He⁺ at 1 bohr from a metal, m = 1: a lower bound from the local energy, built term by term

An electron is kept in z > 0 by a hard wall, and is at distance b from a nucleus B of charge 2, fixed on the z axis at z = 1. Its distance from B's mirror image A is a. The medium behind the wall gives each charge an image of −1 times that charge. E is the lowest level with angular momentum 1 about the z axis. In atomic units, without the constant Coulomb energy between A and B,
  H = −∇²/2 + V, with V = 2/a − 2/b − 1/(4z).
A large variational calculation gives E ≈ −0.041279 (computed), and the continuum for this symmetry starts at −0.03125. The task is to prove a lower bound without a basis set.

The configurations are 0 ≤ a − b ≤ 2 ≤ a + b. Let c = (a² + b² − 4)/(2ab), the cosine of the angle between the directions to A and B. Also z = (a² − b²)/4. The lowest state is unique and has no nodes beyond those that its symmetry forces, so it is χ times a function of a and b, where χ = x + iy. As ∇²χ = 0, ∇²(χf) = χΔf, where Δf = ∇²f + 2∇χ·∇f/χ. Then
  |∇a|² = 1, |∇b|² = 1, ∇a·∇b = c, Δa = 4/a, Δb = 4/b.

The local energy of φ = χ exp(−S) is
  W = Hφ/φ = V + ΔS/2 − |∇S|²/2.
For any state ψ of this form, integration by parts gives ⟨ψ|H − W|ψ⟩ = ∫|∇ψ − ψ∇φ/φ|²/2 ≥ 0, so E ≥ inf W (Barta's inequality). Here S must be finite inside the region. It may have cusps, but no kink across a surface, which would add a delta function to W. W is concave in the coefficients of S, so optimizing them is a convex problem with one constraint for each configuration, and only a few constraints are active. Adding a multiple of f to S changes W at the rate Δf/2 − ∇S·∇f. It can raise the best bound by at most its coefficient times the sum of these rates, weighted by the active constraints' Lagrange multipliers. Limits are for ε → 0⁺. Where W diverges, the constraint is that its leading coefficient is not negative, and the rates are those of that coefficient. The rates use the printed coefficients. Multipliers and optimized values are only computed. The multipliers add up to 1, apart from those where W diverges, and negligible ones are left out. “Proved” means that W ≥ the bound, with its denominators cleared, was verified rigorously for all configurations by Bernstein subdivision. Proved bounds are rounded down, and the gaps and their percentages come from the bounds and E as printed.

Start with S = αb + βa + γ ln(a² − b²), for which
  W = 2(β + 1)/a + 2(α − 1)/b − 1/(4z) − 2γa²/(a² − b²)² − 2γb²/(a² − b²)² + 4γabc/(a² − b²)² − (β + 2γa/(a² − b²))²/2 − (α − 2γb/(a² − b²))²/2 − c(α − 2γb/(a² − b²))(β + 2γa/(a² − b²)).
With γ = −0.3, β = −0.2 and α = 1, E ≥ −0.47 is proved, which leaves a gap of 0.43 to the computed E.
At the optimum, the active constraints are:
  (1) a = 1/ε + 1 + 0.78ε, b = 1/ε + 1 − 0.78ε (far away): W → −α²/2 − αβ − β²/2 − 1250γ²/1521 − 1250γ/1521 − 25/78, multiplier 0.8
  (2) a = 1.45, b = 0.55 (between A and B): multiplier 0.2
  (3) a = 2 + ε, b = ε (at B): εW → 2α − 2, multiplier 0.12
Constraint (2) lies on a = 1 + 0.5ℓ, b = 1 − 0.5ℓ for some ℓ, where
  W = −γ(2 + ℓ)²/(8ℓ²) − γ(4 − ℓ²)/(4ℓ²) − γ(2 − ℓ)²/(8ℓ²) − 1/(2ℓ) + 4(β + 1)/(2 + ℓ) + 4(α − 1)/(2 − ℓ) − (0.5γ(2 + ℓ)/ℓ + 0.5γ(2 − ℓ)/ℓ − α + β)²/2.

Each new term comes from a scan of simple ones, with constants sized from the variational wave function. Every candidate in turn is added, with all the coefficients roughly optimized, and one is picked by how much of the gap it closes, with a penalty for a long Δf. The other candidates shown are sampled afterwards, favouring those that gain, but leaving out any that beat it or nearly tie. Pairs of the candidates shown are tried too, though some may be skipped. A pair is kept only if it looks clearly better than those tried that include the term picked and have no tiny coefficient. The search also tries dropping a term that it added earlier, or changing any constant in it. These tries are reported only when they are adopted.

Round 1. About 70 candidates are tried for a term δf, including these:
  f = b/a, Δf = 4/(ab) − 2b/a³ − 2c/a².
  f = ln(30 + ab), Δf = −3(40 − 50a² − 50b² − a³b − ab³)/(ab(30 + ab)²).
  f = ln(5 + a + b), Δf = 4/(a(5 + a + b)) + 4/(b(5 + a + b)) − 2(1 + c)/(5 + a + b)².
  f = ln(3 + b), Δf = 4/(b(3 + b)) − 1/(3 + b)².
  f = ab/(a + b), Δf = −4(2ab − a⁴ − a³b − ab³ − b⁴)/(ab(a + b)³).
  f = ln(5 + (a − b)²), Δf = 8(a − b)/(a(5 + (a − b)²)) − 8(a − b)/(b(5 + (a − b)²)) + 4(1 − c)/(5 + (a − b)²) + 8(a − b)²(c − 1)/(5 + (a − b)²)².
  f = ln(50 + a² + b²), Δf = 4(254 + 3a² + 3b²)/(50 + a² + b²)².
With all the coefficients optimized again:
  f | rates at (1), (2), (3) | weighted sum | best δ | bound
  b/a | 0, 1.0, 1 | 0.32 | 1.3 | −0.28
  ln(30 + ab) | 0, 0.11, 0.13 | 0.038 | 0.97 | −0.43
  ln(5 + a + b) | 0, 0.72, 0.29 | 0.18 | 6.2 | −0.14
  ln(3 + b) | 0, 0.46, 0.67 | 0.17 | 4.5 | −0.12
  ab/(a + b) | −0.4, 0.68, 2 | 0.056 | no gain (meaning under about 1% of what is left to gain)
  ln(5 + (a − b)²) | 0, 0.95, −0.89 | 0.083 | 0.41 | −0.45
  ln(50 + a² + b²) | 0, 0.25, 0 | 0.05 | 0.96 | −0.42
Keep ln(3 + b), so that S = αb + βa + γ ln(a² − b²) + δ ln(3 + b).
With δ = 5, γ = −0.5, β = 0.1 and α = −0.13, E ≥ −0.126 is proved, which leaves a gap of 0.085.
At the optimum, the active constraint is:
  (1) a = 1/ε + 1 + ε, b = 1/ε + 1 − ε (far away): W → −α²/2 − αβ − β²/2 − γ²/2 − γ/2 − 1/4, multiplier 1

Round 2. About 60 candidates are tried for a term ηf, including these:
  f = ln(5 + a² − b²), Δf = −16/(5 + a² − b²)².
  f = ln(20 + a + b), Δf = 4/(a(20 + a + b)) + 4/(b(20 + a + b)) − 2(1 + c)/(20 + a + b)².
  f = a² − b², Δf = 0.
  f = ln(5 + (a − b)²).
With all the coefficients optimized again:
  f | rate at (1) | best η | bound
  ln(5 + a² − b²) | 0.12 | 0.43 | −0.095
  ln(20 + a + b) | 0 | no gain
  a² − b² | 2 | 0.013 | −0.102
  ln(5 + (a − b)²) | 0 | no gain
Keep ln(5 + a² − b²), so that S = αb + βa + γ ln(a² − b²) + δ ln(3 + b) + η ln(5 + a² − b²).
With η = 0.4, δ = 3.7, γ = −0.6, β = −0.02 and α = 0.06, E ≥ −0.097 is proved, which leaves a gap of 0.056.
At the optimum, the active constraints are:
  (1) a = 5.2, b = 3.2 (on the axis): multiplier 0.51
  (2) a = 19.15, b = 19: multiplier 0.46
  (3) a = 1.35, b = 0.65 (between A and B): multiplier 0.03

Round 3. About 60 candidates are tried for a term ζf, including these:
  f = ln(3 + a − b), Δf = 4/(a(3 + a − b)) − 4/(b(3 + a − b)) + 2(c − 1)/(3 + a − b)².
  f = b²/(100 + b²), Δf = 10/(100 + b²) − 18b²/(100 + b²)² + 8b⁴/(100 + b²)³.
  f = ln(30 + a²), Δf = 10/(30 + a²) − 4a²/(30 + a²)².
  f = 1/a, Δf = −2/a³.
One more from the sample is left out, because its weighted sum of rates is unreliable.
With all the coefficients optimized again:
  f | rates at (1), (2), (3) | weighted sum | best ζ | bound
  ln(3 + a − b) | −0.048, 0.0086, 0.81 | 0.0038 | 2.6 | −0.089
  b²/(100 + b²) | 0.0082, −0.0027, 0.016 | 0.0034 | 2.3 | −0.092
  ln(30 + a²) | −0.032, −0.0087, 0.37 | −0.0092 | −1.7 | −0.089
  1/a | 0.014, 0.00033, −1.8 | −0.047 | −0.92 | −0.068
Keep 1/a, so that S = αb + βa + γ ln(a² − b²) + δ ln(3 + b) + η ln(5 + a² − b²) + ζ/a.
With ζ = −0.9, η = 1.1, δ = 3, γ = −1, β = −0.3 and α = 0.3, E ≥ −0.07 is proved, which leaves a gap of 0.029.
At the optimum, the active constraints are:
  (1) a = 17.24, b = 17: multiplier 0.9193
  (2) a = 5.2, b = 3.2 (on the axis): multiplier 0.08
  (3) a = 1.5, b = 0.5 (between A and B): multiplier 0.0007
  (4) a = 1 + 0.5ε, b = 1 − 0.5ε (at the wall, between A and B): ε²W → −2γ² − 2γ, multiplier 0.019

Round 4. Try other constants in the term ln(5 + a² − b²), written as ln(k + a² − b²):
  k = 1: −0.0942
  k = 2: −0.0830
  k = 10: −0.0577
  k = 30: −0.0609
Keep k = 10, so that S = αb + βa + γ ln(a² − b²) + δ ln(3 + b) + η ln(10 + a² − b²) + ζ/a.
With ζ = −2.2, η = 1.6, δ = 1.6, γ = −0.99, β = −0.5 and α = 0.56, E ≥ −0.0582 is proved, which leaves a gap of 0.017.
At the optimum, the active constraints are:
  (1) a = 25.2, b = 25: multiplier 0.789
  (2) a = 5.3, b = 3.5: multiplier 0.12
  (3) a = 6.9, b = 6.2: multiplier 0.09
  (4) a = 2.3, b = 2.2: multiplier 0.001

Round 5. About 55 candidates are tried for a term κf, including these:
  f = ln(10 + b), Δf = 4/(b(10 + b)) − 1/(10 + b)².
  f = ln(50 + a² + b²).
  f = (a − b)⁵, Δf = 20(a − b)⁴/a − 20(a − b)⁴/b + 40(1 − c)(a − b)³.
  f = b²/a², Δf = 10/a² − 2b²/a⁴ − 8bc/a³.
  f = a² − b².
  f = a/(3 + b), Δf = 4/(a(3 + b)) − 4a/(b(3 + b)²) − 2c/(3 + b)² + 2a/(3 + b)³.
  f = b²/(30 + b²), Δf = 60(150 + b²)/(30 + b²)³.
With all the coefficients optimized again:
  f | rates at (1), (2), (3), (4) | weighted sum | best κ | bound
  ln(10 + b) | −0.00148, 0.0106, 0.000828, −0.267 | −0.000088 | no gain
  ln(50 + a² + b²) | −0.00395, 0.0187, 0.00936, 0.125 | 0.000095 | no gain
  (a − b)⁵ | 0.00057, −6.5, 0.33, 0.012 | −0.75 | no gain
  b²/a² | −0.00071, 0.033, −0.0093, −5.9 | −0.0033 | −0.088 | −0.0574
  a² − b² | 0.43, −1.1, 0.65, 34 | 0.30 | 0.012 | −0.0555
  a/(3 + b) | 0.000056, −0.025, 0.0033, 1.1 | −0.0016 | −1.6 | −0.0566
  b²/(30 + b²) | −0.00033, 0.019, −0.0045, −0.34 | 0.0013 | 0.25 | −0.0575
Keep a² − b², so that S = αb + βa + γ ln(a² − b²) + δ ln(3 + b) + η ln(10 + a² − b²) + ζ/a + κ(a² − b²).
With κ = 0.01, ζ = −3, η = 1.4, δ = 1.4, γ = −0.99, β = −0.544 and α = 0.63, E ≥ −0.056 is proved, which leaves a gap of 0.015.
At the optimum, the active constraints are:
  (1) a = 1/ε + 1 + 2.85ε, b = 1/ε + 1 − 2.85ε (far away): multiplier 0.48
  (2) a = 5.9, b = 3.9 (on the axis): multiplier 0.32
  (3) a = 5.35, b = 4.65: multiplier 0.17
  (4) a = 3, b = 2.7: multiplier 0.03

Round 6. About 50 candidates are tried for a term νf, including these:
  f = b²/a².
  f = a/(a + b), Δf = 4/(a(a + b)) − 2(3 + c)/(a + b)² − 4a/(b(a + b)²) + 4a(1 + c)/(a + b)³.
  f = (a − b)³, Δf = −12a²/b + 48a + 12b²/a − 48b − 12ac + 12bc.
  f = b(a − b)², Δf = 4a²/b − 20a − 8b²/a + 28b + 4ac − 8bc.
With all the coefficients optimized again:
  f | rates at (1), (2), (3), (4) | weighted sum | best ν | bound
  b²/a² | 0, 0.025, −0.025, −0.71 | −0.018 | −0.52 | −0.0507
  a/(a + b) | 0, −0.0051, 0.0057, 0.12 | 0.0029 | 0.29 | −0.0549
  (a − b)³ | 0, −2.1, 0.45, 0.82 | −0.57 | −0.025 | −0.0497
  b(a − b)² | 0, −2.3, 1.2, 3.4 | −0.43 | −0.018 | −0.0502
Some of their pairs, including the one that looked best, as νf + τg:
  f | g | best ν, τ | bound
  b²/a² | b(a − b)² | −0.47, −0.023 | −0.0442
  b²/a² | a/(a + b) | −0.53, 0.33 | −0.0504
  a/(a + b) | b(a − b)² | −0.36, −0.029 | −0.0482
  (a − b)³ | b(a − b)² | −0.015, −0.014 | −0.0480
Keep b²/a² and b(a − b)², so that S = αb + βa + γ ln(a² − b²) + δ ln(3 + b) + η ln(10 + a² − b²) + ζ/a + κ(a² − b²) + νb²/a² + τb(a − b)².
With τ = −0.023, ν = −0.48, κ = 0.0623, ζ = −2.8, η = 0.4, δ = 1.61, γ = −1, β = −0.466 and α = 0.57, E ≥ −0.0444 is proved, which leaves a gap of 0.0031.

In all, S = 0.57b − 0.466a − ln(a² − b²) + 1.61 ln(3 + b) + 0.4 ln(10 + a² − b²) − 2.8/a + 0.0623(a² − b²) − 0.48b²/a² − 0.023b(a − b)²
gives E ≥ −0.0444. The gap is 0.73% of the first one, and 31% of the binding energy. Optimized, all the terms give −0.0442, and leaving out one that was added earlier would give:
  without ln(3 + b): −0.0588
  without ln(10 + a² − b²): −0.0465
  without 1/a: −0.065
  without a² − b²: −0.0566
  without b²/a²: −0.0502